The dipole moment μ_z of propynal from density matrices under an energy cap

Propynal, C₃H₂O, has the SMILES C#CC=O, whose order numbers its heavy atoms. It is held planar, with these (y, z) in Å: C1 (0.40, −1.49), C2 (0.11, −0.32), C3 (−0.29, 1.08), O4 (0.49, 2.01), H on C1 (0.68, −2.52), H on C3 (−1.39, 1.24). Ĥ is the Coulomb Hamiltonian of 8 electrons (20 more are frozen) in 8 orbitals: 1a″² 11a′² 12a′² 2a″² of Hartree–Fock (RHF) in cc-pVDZ, and the lowest 4 of the 8 virtual combinations closest to the STO-3G space. Its rounded integrals define a finite-basis problem, not the continuum one. Energies are in mEh, with totals counted from E(RHF) = −189.555 Eh. The Fock levels are 1a″ −557 (50% on O4), 11a′ −460 (74% on O4), 12a′ −429 (51% on C1), 2a″ −422, 3a″ 165 (40% on C3), 13a′ 302, 4a″ 397 (41% on C2) and 14a′ 464. Percentages are uncertified weights of orbitals on atoms and, below, of vectors in excitations i → a of the RHF determinant (only the largest are listed).

ψ is the lowest of 900 ¹A′ states (in Cs), and A is the dipole moment μ_z, Σqz over all charges q, about the centre of nuclear charge (in D). Operators are projected on these states. Enclose ⟨A⟩ in ψ by semidefinite programs over the 580 elements of the one- and two-electron density matrices, given the electron number N, the spin S and an upper bound U on the energy. Bounds are rounded outwards. Widths are taken from the printed bounds; other table entries, intermediate steps and diagnostics use unrounded values.

The one-electron matrix of A has the rounded eigenvalues −7.8, −6.2, −3.52, 2.49, 3.34, 6.13, 8.84, 9, and the frozen electrons add −1.17. Filling the unrounded ones from either end with 4 pairs gives A₋ = −31.3 ≤ A ≤ A₊ = 53.5. Shell by shell, RHF gives −1.171 (frozen electrons) − 2×4.720 (1a″) − 2×6.052 (11a′) + 2×5.922 (12a′) + 2×4.063 (2a″) ≈ −2.75. Every state has ⟨O†O⟩ ≥ 0 for O ~ aa (D), a†a† (Q) and a†a (G), and ⟨O†O + OO†⟩ ≥ 0 for aaa (T1) and a†aa (T2). For O ~ a†a that keep its spin and spatial symmetry, the eigenstate ψ also obeys 12 Brillouin equations ⟨[Ĥ, O]⟩ = 0 (B) and, being the lowest, stability, ⟨[O†, [Ĥ, O]]⟩ ≥ 0 (St). So ⟨A⟩ lies between the extremes of A over all density matrices that pass these tests and have ⟨Ĥ⟩ ≤ U; no gap is needed. With U = −96.62, from full CI, verified dual solutions give these intervals, whose widths are in units of 0.494, the distance from RHF's −2.745 to the uncertified true −2.251:
conditions | largest block | seconds | energy ≥ | ⟨A⟩ | width
D and occupations ≤ 2 | 20 | 0.44 | −3820 | [−31.3, 29.3] | 120
DQ | 20 | 0.55 | −585 | [−9.2, 15.8] | 51
DQG | 32 | 2.1 | −102.0 | [−3.5, −1.1] | 4.9
DQG + B | 32 | 1.4 | −102.0 | [−2.63, −1.87] | 1.5
DQG + T1 + T2 | 256 | 51 | −97.25 | [−2.65, −1.85] | 1.6
DQG + T1 + T2 + B | 256 | 66 | −97.25 | [−2.36, −2.14] | 0.45

B removes 68% of the DQG width. It cannot raise the energy bound, since the relaxed set is closed under orbital rotations. T1 and T2 take the distance from that bound to U from 5.38 to 0.63, for which a square-root law predicts a width of 2.4×√(0.63/5.38) ≈ 0.82; it is 0.8. Keeping occupations between 0 and 2, DQG + B gives [−3.1, −1.6] without D, [−3.1, −1.7] without Q and [−6.4, 14.8] without G.

On states of this N and S, with the squares O†O sorted by O's spin, the DQG certificates read, with rounded multipliers, A + 3.5 ⪰ 0.113(U − Ĥ) + squares, whose mean in ψ includes 72% from singlet G, 11% from triplet G and 6.4% from singlet D; and −1.1 − A ⪰ 0.110(U − Ĥ) + squares, whose mean in ψ includes 78% from singlet G, 8.6% from triplet G and 4.9% from singlet D. DQG's extreme one-electron density matrices (uncertified) differ most in:
element | of A | at the minimum | in ψ | at the maximum
2a″–3a″ | 3.6 | −0.072 | 0.048 | 0.113
12a′–13a′ | 3.08 | −0.058 | −0.019 | 0.031
11a′–14a′ | 1.34 | −0.016 | 0.002 | 0.043
1a″–3a″ | 1.06 | 0.022 | 0.028 | 0.069
The minimum has |⟨[Ĥ, O]⟩| = 130 for the rotation of 2a″ into 3a″, and a violated doublet T2 condition, led by a†(2a″) a(1a″) a(3a″). The maximum has |⟨[Ĥ, O]⟩| = 120 for the rotation of 2a″ into 3a″, and a violated doublet T2 condition, led by a†(2a″) a(1a″) a(3a″).

Looser caps give these intervals, beside the extremes over genuine states under the same cap:
cap U | all ¹A′ states (uncertified) | DQG | DQG + B | DQG + B + St
none | – | [−31.3, 53.5] | [−25.5, 52.0] | [−15.6, 27.1]
0 (RHF) | [−7.6, 2.7] | [−7.9, 3.0] | [−4.9, 0.4] | [−4.9, 0.4]
−90.7 (CISD) | [−3.5, −1.0] | [−4.1, −0.5] | [−2.9, −1.6] | [−2.9, −1.6]
−96.62 (full CI) | [−2.276, −2.227] | [−3.5, −1.1] | [−2.63, −1.87] | [−2.63, −1.87]

Under the RHF and CISD caps, DQG + B gives a narrower interval than perfect knowledge of which density matrices belong to states would. With no cap, B and St leave 50% of DQG's interval, and B alone 91%. The RHF value, −2.745, is first excluded by DQG + B, and DQG + T1 + T2 + B proves that correlation in this space raises ⟨A⟩ by 0.38 to 0.61 D. ⟨A⟩ is negative, as DQG is the first to prove.